Bounds without integrals for a quadratic-plus-sextic potential in three dimensions

(a) A particle in three dimensions has H = −∇² + V with V = r⁶ + 9r² (ħ²/2m = 1). E₀ is its lowest energy. Enclose E₀ between the extremes of local energies.
(b) E₀ is its lowest energy with angular momentum ℓ = 1. The rest is as in (a).
(c) E₀ is its lowest energy with angular momentum ℓ = 2. The rest is as in (a).

Bounds are rounded outwards (lower ones down, upper ones up). Gaps and percentages come from the rounded numbers as printed.

(a) The ground state has no node, so work among radial states. Here ∇²ψ = ψ″ + 2ψ′/r, with weight r².

The positive function φ = exp(−∫W dr) has the local energy U = Hφ/φ = V + div W − W², where div W = W′ + 2W/r. Barta's inequality gives E₀ ≥ inf U. If φ has finite energy, its energy is an average of U, so E₀ ≤ sup U too.

With W = br³ + ar, U = (1 − b²)r⁶ − 2abr⁴ + (−a² + 5b + 9)r² + 3a, and inf U is largest near a = 3.10 and b = 0.233. For W = r³/5 + 31r/10,
  div W = r² + 93/10 and W² = r⁶/25 + 31r⁴/25 + 961r²/100
  U = 24r⁶/25 − 31r⁴/25 + 39r²/100 + 93/10
  U − 8359/900 = 24r⁶/25 − 31r⁴/25 + 39r²/100 + 11/900 = (r² − 2/3)²(24r²/25 + 11/400) + r⁴/80 ≥ 0
so E₀ ≥ 8359/900 > 9.28.

The same form can make sup U small instead. For W = r³ + 3r,
  div W = 5r² + 9 and W² = r⁶ + 6r⁴ + 9r²
  U = −6r⁴ + 5r² + 9
  241/24 − U = 6r⁴ − 5r² + 25/24 = 6(r² − 5/12)² ≥ 0
so E₀ ≤ 241/24 < 10.05. Here φ = e^(−r⁴/4 − 3r²/2) decays.

So 9.28 ≤ E₀ ≤ 10.05, a gap of 8.2% of the zero-point energy. Numerically (uncertified) E₀ ≈ 9.387. On the same scale the lower bound misses it by 1.1%, and the upper by 7.1%.

(b) Writing ψ = rYf(r), with Y a spherical harmonic, makes f a radial function in 5 dimensions, with ∇²f = f″ + 4f′/r and weight r⁴.

The positive function φ = exp(−∫W dr) has the local energy U = Hφ/φ = V + div W − W², where div W = W′ + 4W/r.

With W = br³ + ar, U = (1 − b²)r⁶ − 2abr⁴ + (−a² + 7b + 9)r² + 5a, and inf U is largest near a = 3.18 and b = 0.290. For W = r³/4 + 51r/16,
  div W = 7r²/4 + 255/16 and W² = r⁶/16 + 51r⁴/32 + 2601r²/256
  U = 15r⁶/16 − 51r⁴/32 + 151r²/256 + 255/16
  U − 793/50 = 15r⁶/16 − 51r⁴/32 + 151r²/256 + 31/400 = (r² − 9/10)²(15r²/16 + 527/5632) + (1/5632)(r² − 31/10)² ≥ 0
so E₀ ≥ 793/50 = 15.86.

The same form can make sup U small instead. For W = r³ + 3r,
  div W = 7r² + 15 and W² = r⁶ + 6r⁴ + 9r²
  U = −6r⁴ + 7r² + 15
  409/24 − U = 6r⁴ − 7r² + 49/24 = 6(r² − 7/12)² ≥ 0
so E₀ ≤ 409/24 < 17.05. Here φ = e^(−r⁴/4 − 3r²/2) decays.

So 15.86 ≤ E₀ ≤ 17.05, a gap of 7.4% of the height above the bottom of the well. Numerically (uncertified) E₀ ≈ 16.051. On the same scale the lower bound misses it by 1.2%, and the upper by 6.2%.

(c) Writing ψ = r²Yf(r), with Y a spherical harmonic, makes f a radial function in 7 dimensions, with ∇²f = f″ + 6f′/r and weight r⁶.

The positive function φ = exp(−∫W dr) has the local energy U = Hφ/φ = V + div W − W², where div W = W′ + 6W/r.

With W = br³ + ar, U = (1 − b²)r⁶ − 2abr⁴ + (−a² + 9b + 9)r² + 7a, and inf U is largest near a = 3.27 and b = 0.334. For W = r³/3 + 49r/15,
  div W = 3r² + 343/15 and W² = r⁶/9 + 98r⁴/45 + 2401r²/225
  U = 8r⁶/9 − 98r⁴/45 + 299r²/225 + 343/15
  U − 137/6 = 8r⁶/9 − 98r⁴/45 + 299r²/225 + 1/30 = (8/9)r²(r² − 5/4)² + (2/45)(r² − 27/40)² + 157/12000 ≥ 0
so E₀ ≥ 137/6 > 22.83.

The same form can make sup U small instead. For W = r³ + 3r,
  div W = 9r² + 21 and W² = r⁶ + 6r⁴ + 9r²
  U = −6r⁴ + 9r² + 21
  195/8 − U = 6r⁴ − 9r² + 27/8 = 6(r² − 3/4)² ≥ 0
so E₀ ≤ 195/8 < 24.38. Here φ = e^(−r⁴/4 − 3r²/2) decays.

So 22.83 ≤ E₀ ≤ 24.38, a gap of 6.7% of the height above the bottom of the well. Numerically (uncertified) E₀ ≈ 23.092. On the same scale the lower bound misses it by 1.1%, and the upper by 5.6%.